The magnetization curve of the spin-1 Heisenberg strip of corner-sharing triangles with pendant spins

Each cell n ∈ ℤ has spins aₙ, bₙ and cₙ of length 1 (ħ = 1), and

H = H₀ − h Sᶻ_total, with H₀ = Σₙ [aₙ·bₙ + bₙ·aₙ₊₁ + aₙ·aₙ₊₁ + bₙ·cₙ].

Bound M, the ground state's Sᶻ per cell, for h ≥ 0.

Bounds on energies, M and h are rounded outwards (lower ones down, upper ones up). Widths come from the printed bounds.

Let e(h) be the ground-state energy per cell. At h = 2.5, the translates of

K = a₁·b₁ + b₁·a₂ + a₁·a₂ + b₁·c₁ − 1.25 aᶻ₁ − 1.25 aᶻ₂ − 2.5 bᶻ₁ − 2.5 cᶻ₁

add up to H. The lowest sectors of K begin at −4.477 for total Sᶻ = 0 (19 states), −5.880 for 1 (16), −6.0924 for 2 (10) and −5.286 for 3 (4). The lowest is a root of 16λ³ + 216λ² + 933λ + 1285. So e(2.5) ≥ −6.093.

Below, L ≤ e comes in the same way from clusters of up to seven spins, with optimized weights. These are separate certificates, which are not printed, and L(2.5) = −5.858 improves on the bound from K. A matrix-product state with ⟨H₀⟩ ≤ ε and magnetization m (both rounded safely) gives e ≤ U = ε − hm, rounded up. Reversing all spins shows that M ≥ 0 for h > 0. A ground state at h is a trial state at h′, so (h′ − h)M ≤ U(h) − L(h′), and the best h′ on each side gives the last column. A cluster certificate proves M = 3 for h > 6.001.

h | ε | m | U | L | proved M
0 | −3.7389 | 0 | −3.7389 | −3.85 | within ±0.54
0.5 | −3.621 | 0.5218 | −3.8819 | −4.005 | 0.06 to 0.82
1 | −3.4956 | 0.6867 | −4.1823 | −4.318 | 0.35 to 1.01
1.5 | −3.1196 | 1 | −4.6196 | −4.701 | 0.61 to 1.14
2 | −3.1196 | 1 | −5.1196 | −5.188 | 0.83 to 1.48
2.5 | −1.9833 | 1.5 | −5.7333 | −5.858 | 1.09 to 2.06
3 | −0.6774 | 2 | −6.6774 | −6.797 | 1.63 to 2.23
3.5 | −0.6774 | 2 | −7.6774 | −7.793 | 1.81 to 2.39
4 | 0.519 | 2.3234 | −8.7746 | −8.899 | 1.97 to 2.56
4.5 | 1.1928 | 2.4821 | −9.9766 | −10.063 | 2.18 to 2.69
5 | 1.8108 | 2.6125 | −11.2517 | −11.334 | 2.37 to 2.75
5.5 | 2.459 | 2.7358 | −12.5879 | −12.667 | 2.52 to 2.83
6 | 4.00001 | 3 | −13.99999 | −14.00001 | 2.66 to 3
6.5 | 4 | 3 | −15.5 | −15.5 | 3

The trial states stay at m ≈ 1 (1/3 of saturation) from h = 1.5 to 2, but with U − L up to 0.0814 there, M is held only loosely. The trial state at h = 1.5 has, averaged over n, ⟨aᶻₙ⟩ = 0.632, ⟨bᶻₙ⟩ = −0.468, ⟨cᶻₙ⟩ = 0.835, ⟨aₙ·bₙ⟩ = −1.149, ⟨bₙ·aₙ₊₁⟩ = −1.149, ⟨aₙ·aₙ₊₁⟩ = 0.443 and ⟨bₙ·cₙ⟩ = −1.266.

The trial states stay at m ≈ 2 (2/3 of saturation) from h = 3 to 3.5, but with U − L up to 0.1196 there, M is held only loosely. The trial state at h = 3 has, averaged over n, ⟨aᶻₙ⟩ = 0.216, ⟨bᶻₙ⟩ = 0.804, ⟨cᶻₙ⟩ = 0.980, ⟨aₙ·bₙ⟩ = −0.221, ⟨bₙ·aₙ₊₁⟩ = −0.221, ⟨aₙ·aₙ₊₁⟩ = −0.898 and ⟨bₙ·cₙ⟩ = 0.663.

At h = 2, the rows 1.5 and 2.5 give (−4.701 + 5.1196)/0.5 ≤ M ≤ (−5.1196 + 5.858)/0.5. That interval depends on the cluster (a run of sites in the order a₁, b₁, c₁, a₂, …) as follows.

best of up to three clusters of each length, by the sum of both L | L(1.5) | L(2.5) | M(2) | width, as a part of saturation | time
a₁…a₂ | −5.025 | −6.093 | 0.18 to 1.95 | 59% | 0.06 s
a₁…b₂ | −4.957 | −6.069 | 0.32 to 1.90 | 53% | 0.3 s
a₁…c₂ | −4.956 | −6.065 | 0.32 to 1.90 | 53% | 0.5 s
first table (up to 7 spins) | −4.701 | −5.858 | 0.83 to 1.48 | 22% | 0.6 s

The rounded table can't prove an exactly flat plateau, but it limits how wide one can be. A state of magnetization M has ⟨H₀⟩ ≥ L + hM for every row of the first table. To be a ground state it must lie at or below every trial energy, which is possible only between the fields listed here for chosen values of M.

M | ⟨H₀⟩ ≥ | lowest h | highest h
0 | −3.85 | 0 | (−3.621 + 3.85)/0.5218 ≤ 0.44
1 | −3.188 | (−3.188 + 3.4956)/(1 − 0.6867) ≥ 0.98 | (−1.9833 + 3.188)/(1.5 − 1) ≤ 2.41
2 | −0.793 | (−0.793 + 1.9833)/(2 − 1.5) ≥ 2.38 | (0.519 + 0.793)/(2.3234 − 2) ≤ 4.06